Cutting a C₁₅H₁₃ radical with two hexagons into fragments: lower bounds in the Hubbard model

The molecule is C₁₅H₁₃, with the SMILES C=Cc1ccccc1[CH]c1ccccc1. Its 15 carbons, numbered in that order, have one π orbital each, and the 16 bonds are 1–2–…–15, 3–8 and 10–15. The Hamiltonian is H = −t Σ hᵢⱼ + U Σ nᵢ↑nᵢ↓, where hᵢⱼ = Σσ (c†ᵢσ cⱼσ + h.c.) hops along a bond. Here t = 1 and U = 2, so energies are in units of t.

We bound E₀, the lowest energy of this finite lattice model with 15 π electrons, using interacting pieces of at most six atoms.

Bounds are rounded outwards (lower ones down, upper ones up), unless marked “about”. Gaps and percentages come from the printed numbers.

From above, the best determinant found gives −12.454 and a matrix-product state of bond dimension 200 gives E₀ ≤ −13.410, with a hopping energy of −18.7. For a lower bound, put xᵢ = nᵢ − 1 and qᵢ = xᵢ²/2. Since Σxᵢ = 0, the on-site terms equal 2Σqᵢ. If H is cut into pieces, E₀ is at least the sum of their lowest eigenvalues, each taken over all electron numbers N and spins S (Anderson's bound).

Start with the bonds. Each term is shared equally among those of the 16 pieces that contain it. Like pieces share a row.

piece | how many | N, S | energy ≥
−h₁₂ + 2q₁ + q₂ | 1 | 2, 0 | −1.3861
−h₂₃ + q₂ + (2/3)q₃ | 7 | 2, 0 | −1.6263
−h₃₈ + (2/3)(q₃ + q₈) | 1 | 2, 0 | −1.6943
−h₄₅ + q₄ + q₅ | 7 | 2, 0 | −1.5616

So E₀ ≥ −1.3861 − 7×1.6263 − 1.6943 − 7×1.5616 = −25.3957. The pieces' ground states disagree: ⟨q₂⟩ is 0.162 in {1, 2} but 0.199 in {2, 3} (the symmetry-averaged trial state has 0.166). Moving a little of a term to the piece where it contributes the higher energy raises the sum.

The next table tunes the shares, then adds a free-electron piece that spans the whole graph (its minimum is −Σ|one-electron levels|), and then lets overlapping pieces trade terms Sᵢ·Sⱼ, xᵢxⱼ and longer hops that cancel in the sum. A piece that lies inside a larger one is dropped. A linking piece is a bond that those rings miss, with its neighbours if that makes at most six.

pieces | how many | atoms in each | equal | tuned | free piece | trades | gap/hopping energy | seconds
bonds | 16 | 2 | −25.40 | −25.37 | −17.83 | −17.83 | 24% | 1.0
stars (an atom and its neighbours) | 14 | 3–4 | −16.36 | −15.14 | −15.09 | −15.01 | 8.6% | 1.5
connected triples | 20 | 3 | −17.46 | −16.41 | −15.54 | −15.49 | 11% | 2.7
hexagons with linking pieces | 5 | 5–6 | −15.16 | −14.24 | −14.23 | −13.97 | 3.0% | 7.1
connected sets of four | 28 | 4 | −17.69 | −14.89 | −14.85 | −14.29 | 4.7% | 7.7
bonds with all their neighbours | 15 | 4–6 | −16.54 | −14.76 | −14.73 | −14.01 | 3.2% | 9.5

For the hexagons with linking pieces, the three steps remove 53%, 1% and 15% of the equal shares' gap. Without the free piece, the tuned bonds do worse than simply dropping U, which gives about −19.77.

Here is a whole certificate on the hexagons with linking pieces, with the shares from the column “tuned” rounded. A piece's slack is its mean in the trial state less its bound.

piece | copies | N, S | energy ≥ | slack
−(h₁₂ + h₂₃) − 0.5h₃₄ − 0.4h₃₈ + 2(q₁ + q₂) + 2.1q₃ + 0.2q₄ − 0.1q₈ | 1 | 4, 0 or 6, 0 | −2.565 | 0.167
−0.5h₃₄ + 0.1h₃₈ − (h₄₅ + h₅₆ + h₆₇) − 0.3h₇₈ − 0.1(q₃ + q₈) + 1.8q₄ + 2(q₅ + q₆ + q₇) | 1 | 6, 0 | −3.342 | 0.106
−0.7(h₃₈ + h₇₈) − 0.9h₈₉ − 0.1h₉,₁₀ + 2.3q₈ + q₉ − 0.1q₁₀ | 1 | tie, 4 to 6 electrons | −2.128 | 0.237
−0.1h₈₉ − 0.9h₉,₁₀ − 0.8(h₁₀,₁₁ + h₁₀,₁₅) − 0.1q₈ + q₉ + 2.5q₁₀ | 1 | tie, 4 to 6 electrons | −2.310 | 0.213
−0.2(h₁₀,₁₁ + h₁₀,₁₅) − (h₁₁,₁₂ + h₁₂,₁₃ + h₁₃,₁₄ + h₁₄,₁₅) − 0.4q₁₀ + 2(q₁₁ + q₁₂ + q₁₃ + q₁₄ + q₁₅) | 1 | 6, 0 | −3.916 | 0.128

So E₀ ≥ −2.565 − 3.342 − 2.128 − 2.310 − 3.916 = −14.261. The slacks add up to 0.851, which is this certificate's gap, and 28% of that lies in the piece on {3, 7, 8, 9, 10}. The best entry in the table of all the cuts gives −13.97 ≤ E₀ ≤ −13.410.